Certified correlations of the spin-½ Heisenberg chain with pendant triangles

Each cell n ∈ ℤ has spins aₙ, bₙ and cₙ of length ½ (ħ = 1), and

H = Σₙ [aₙ·aₙ₊₁ + aₙ·bₙ + aₙ·cₙ + bₙ·cₙ].

Bound the mean of O = aₙ·bₙ, averaged over n, in every ground state, and then other correlations.

Bounds, including those on probabilities, are rounded outwards (lower ones down, upper ones up). Widths and probabilities come from the printed bounds.

The spectrum of O runs from −0.75 to 0.25. A matrix-product state of bond dimension χ = 48 has energy at most U = −1.1931 per cell. A ground state of H is a trial state for H + tΣₙO, so if that operator's energy is at least L(t), then t⟨O⟩ ≥ L(t) − U.

For t = 1, that operator is the sum of the translates of

K = a₁·a₂ + 2 a₁·b₁ + a₁·c₁ + b₁·c₁.

For total spin 0, with a₁ + b₁ of length 0 or 1, the matrix is [[−3/2, √3/4], [√3/4, −1]]. The sectors of K begin at −1.75 for total spin 0, −1.605 for 1 and 1.25 for 2. So ⟨O⟩ ≥ (−1.75 + 1.1931)/1 ≥ −0.557.

Averaged over translations, any state's density matrix on the consecutive sites a₁, b₁, c₁, a₂, b₂, c₂, a₃, b₃, c₃, a₄, b₄ (written a₁…b₄) has equal marginals on its first and last eight spins. Minimizing the energy over all such matrices, at round values of t picked with hindsight from the optimization below, gives:

t | L(t) | ⟨O⟩
−2 | −1.559 | ≤ 0.183
−1 | −1.356 | ≤ 0.163
−0.5 | −1.282 | ≤ 0.178
0.2 | −1.2566 | ≥ −0.318
0.5 | −1.302 | ≥ −0.218
1 | −1.568 | ≥ −0.375

With t optimized for each side, and shown rounded, the interval closes as follows. Each row rests on separate certificates, which are not printed. At infinite t, H drops out, which leaves a bound on O alone, such as an end of its spectrum. Widths are fractions of the operator's spectral range.

best cluster tried of each length, by L(0) | L(0) | best t (lower, upper) | ⟨O⟩ | width | time
a₁…a₂ | −1.50001 | 1.16, −∞ | −0.553 to 0.25 | 80% | 0.03 s
a₁…b₂ | −1.50001 | 0.975, −7.0 | −0.481 to 0.244 | 73% | 0.05 s
a₁…c₂ | −1.50001 | 0.975, −7.0 | −0.481 to 0.244 | 73% | 0.08 s
a₁…a₃ | −1.25001 | 0.41, −0.87 | −0.257 to 0.183 | 44% | 0.1 s
a₁…b₃ | −1.25001 | 0.412, −0.874 | −0.245 to 0.170 | 42% | 0.1 s
a₁…c₃ | −1.25001 | 0.442, −0.85 | −0.217 to 0.163 | 38% | 0.3 s
a₁…a₄ | −1.25001 | 0.448, −0.848 | −0.216 to 0.162 | 38% | 0.7 s
a₁…b₄ | −1.25001 | 0.448, −0.85 | −0.215 to 0.162 | 38% | 2 s

Without any U, a₁…b₄ allows −0.75 to 0.25; with U = −0.62499 (χ = 1), −0.75 to 0.25; with U = −0.99999 (χ = 2), −0.543 to 0.25; with U = −1.177 (χ = 4), −0.249 to 0.179.

The same method bounds other means. The last two columns, from the density matrix that gives L(0) and from the trial state, are uncertified.

operator | spectral range | proved on a₁…b₄ | width | at L(0) | trial state
aₙ·aₙ₊₁ | 1 | −0.501 to −0.443 | 5.8% | −0.500 | −0.443
aₙ·bₙ | 1 | −0.215 to 0.162 | 38% | 0.000 | 0.000
bₙ·cₙ | 1 | −0.75 to −0.589 | 16% | −0.750 | −0.750
aₙ·aₙ₊₂ | 1 | 0.136 to 0.25 | 11% | 0.250 | 0.182
aₙ·aₙ₊₃ | 1 | −0.538 to −0.067 | 47% | −0.500 | −0.151

These averages over n have consequences. The spins aₙ and aₙ₊₁ are entangled for at least some n, as −0.443 < −0.25, the limit for separable states, and form a singlet with mean probability 69.3 to 75.1%. The spins bₙ and cₙ are entangled for at least some n, as −0.589 < −0.25, and form a singlet with mean probability 83.9 to 100.0%. The sign of ⟨aₙ·bₙ⟩ stays open.